Entropy of multiple bonds with restricted valence on the square lattice

Each edge of the infinite square lattice has a bond order from 0 to 2, and the four orders at a vertex must sum to 0, 1 or 2. All such assignments have weight 1. Bound κ = lim Z^(1/N), where Z sums these weights on a rectangle of N vertices, with the outgoing edges free. The entropy per vertex is ln κ.

Bounds are rounded outwards (lower ones down, upper ones up), and the gaps between them come from the printed numbers.

Let λₙ and μₙ be the growth factors of Z per row on an open strip and on a cylinder, with rows of n vertices. Building Z column by column instead uses a matrix S that is symmetric, because the weights are mirror symmetric. Rayleigh's principle for S, with half of a strip as trial vector, gives κ^(n−m) ≥ λₙ/λₘ for even m < n, and tr Sⁿ gives κⁿ ≤ μₙ for even n (Calkin–Wilf).

Each growth factor is the top eigenvalue of a transfer matrix T, in which a row stands for the n edges that lead to the next. Rows equivalent under spatial symmetry form one class. Entry (i, j) sums the weights of all rows of class j that can follow one of class i. Rows that are forbidden, or that nothing can follow, are left out.

With no vertices a row is one free edge, so λ₀ = 3.
Strip of 1, on 0, 1, 2: T = [6 3 1; 3 1 0; 1 0 0] has the characteristic factor x³ − 7x² − 4x + 1, so λ₁ ≈ 7.5146.
Strip of 2, on 00, 01, 02, 11, 12, 22: T = [14 16 6 5 4 1; 8 8 2 2 1 0; 3 2 1 0 0 0; 5 4 0 1 0 0; 2 1 0 0 0 0; 1 0 0 0 0 0] maps (151, 79, 25, 44, 15, 6) to (3814, 1993, 636, 1115, 381, 151), so 151/6 ≤ λ₂ ≤ 636/25. Numerically, λ₂ ≈ 25.260.
Cylinder of 2, joined both ways round, on 00, 01, 02, 11, 12, 22: T = [6 6 2 3 2 1; 3 4 1 1 1 0; 1 1 1 0 0 0; 3 2 0 1 0 0; 1 1 0 0 0 0; 1 0 0 0 0 0] maps (44, 23, 7, 18, 6, 4) to (486, 255, 74, 196, 67, 44), so 74/7 ≤ μ₂ ≤ 67/6. Numerically, μ₂ ≈ 11.033.
Strip of 3, on 000, 001, 002, 010, 011, 012, 020, 021, 022, 101, 102, 111, 112, 121, 122, 202, 212, 222: T = [31 34 12 21 26 10 9 12 6 9 6 8 6 4 4 1 1 1; 17 15 3 13 13 3 6 7 2 3 1 3 1 2 1 0 0 0; 6 3 1 5 3 1 3 2 1 0 0 0 0 0 0 0 0 0; 21 26 10 9 12 6 0 0 0 8 6 4 4 0 0 1 1 0; 13 13 3 6 7 2 0 0 0 3 1 2 1 0 0 0 0 0; 5 3 1 3 2 1 0 0 0 0 0 0 0 0 0 0 0 0; 9 12 6 0 0 0 0 0 0 4 4 0 0 0 0 1 0 0; 6 7 2 0 0 0 0 0 0 2 1 0 0 0 0 0 0 0; 3 2 1 0 0 0 0 0 0 0 0 0 0 0 0 0 0 0; 9 6 0 8 6 0 4 4 0 1 0 1 0 1 0 0 0 0; 3 1 0 3 1 0 2 1 0 0 0 0 0 0 0 0 0 0; 8 6 0 4 4 0 0 0 0 1 0 1 0 0 0 0 0 0; 3 1 0 2 1 0 0 0 0 0 0 0 0 0 0 0 0 0; 4 4 0 0 0 0 0 0 0 1 0 0 0 0 0 0 0 0; 2 1 0 0 0 0 0 0 0 0 0 0 0 0 0 0 0 0; 1 0 0 1 0 0 1 0 0 0 0 0 0 0 0 0 0 0; 1 0 0 1 0 0 0 0 0 0 0 0 0 0 0 0 0 0; 1 0 0 0 0 0 0 0 0 0 0 0 0 0 0 0 0 0], so λ₃ ≈ 81.719.
Cylinder of 3, on 000, 001, 002, 011, 012, 022, 111, 112, 122, 222: T = [11 21 9 15 12 3 4 6 3 1; 7 13 4 8 6 1 2 2 1 0; 3 4 2 2 2 1 0 0 0 0; 5 8 2 5 2 0 1 1 0 0; 2 3 1 1 1 0 0 0 0 0; 1 1 1 0 0 0 0 0 0 0; 4 6 0 3 0 0 1 0 0 0; 2 2 0 1 0 0 0 0 0 0; 1 1 0 0 0 0 0 0 0 0; 1 0 0 0 0 0 0 0 0 0] maps (171, 100, 34, 63, 22, 9, 44, 18, 8, 5) to (5836, 3410, 1160, 2144, 761, 305, 1517, 605, 271, 171), so 605/18 ≤ μ₃ ≤ 761/22. Numerically, μ₃ ≈ 34.121.

Each eigenvalue lies between a Rayleigh quotient and the largest ratio (Tv)ᵢ/vᵢ of a positive vector (Collatz–Wielandt), and what follows uses those enclosures unrounded, or the exact values. The table skips some odd n, takes the best m, and gives the least gap so far in ln κ over the entropy, Δ ≈ 1.18 per vertex.
n | m | κ ≥ | κ ≤ | gap/Δ | time
1 | 0 | 2.5048 | – | – | <0.01 s
2 | 0 | 2.9017 | 3.3217 | 11% | <0.01 s
3 | 2 | 3.2351 | – | 2.2% | <0.01 s
4 | 2 | 3.2443 | 3.2530 | 0.23% | <0.01 s
5 | 4 | 3.2512 | – | 0.047% | <0.01 s
6 | 4 | 3.25138 | 3.25156 | 0.0047% | <0.01 s
8 | 6 | 3.2515065 | 3.2515110 | 0.00012% | 0.07 s
10 | 8 | 3.25150876 | 3.25150892 | 4.2×10⁻⁶% | 0.7 s
12 | 10 | 3.2515088042 | 3.2515088107 | 1.7×10⁻⁷% | 9 s

Parity matters here: λ₂/λ₁ = 3.361 exceeds κ and μ₃^(1/3) = 3.2435 is below κ. The trial vector may also weight the states 0, 1, 2 along each side of the strip: (5, 3, 1) lifts √(λ₂/λ₀) from 2.9017 to 3.2490, and (3, 2, 1) lifts √(λ₄/λ₂) from 3.24431 to 3.25129.

Altogether 1.1791191360 ≤ ln κ ≤ 1.1791191381. With activities exp(∓0.0001/2) for state 2, μ₁₂ gives κ ≤ 3.2514980015 and κ ≤ 3.2515196204. By convexity, with κ ≥ 3.2515088042, its share ρ of the edges obeys 0.033223 ≤ ρ ≤ 0.033266.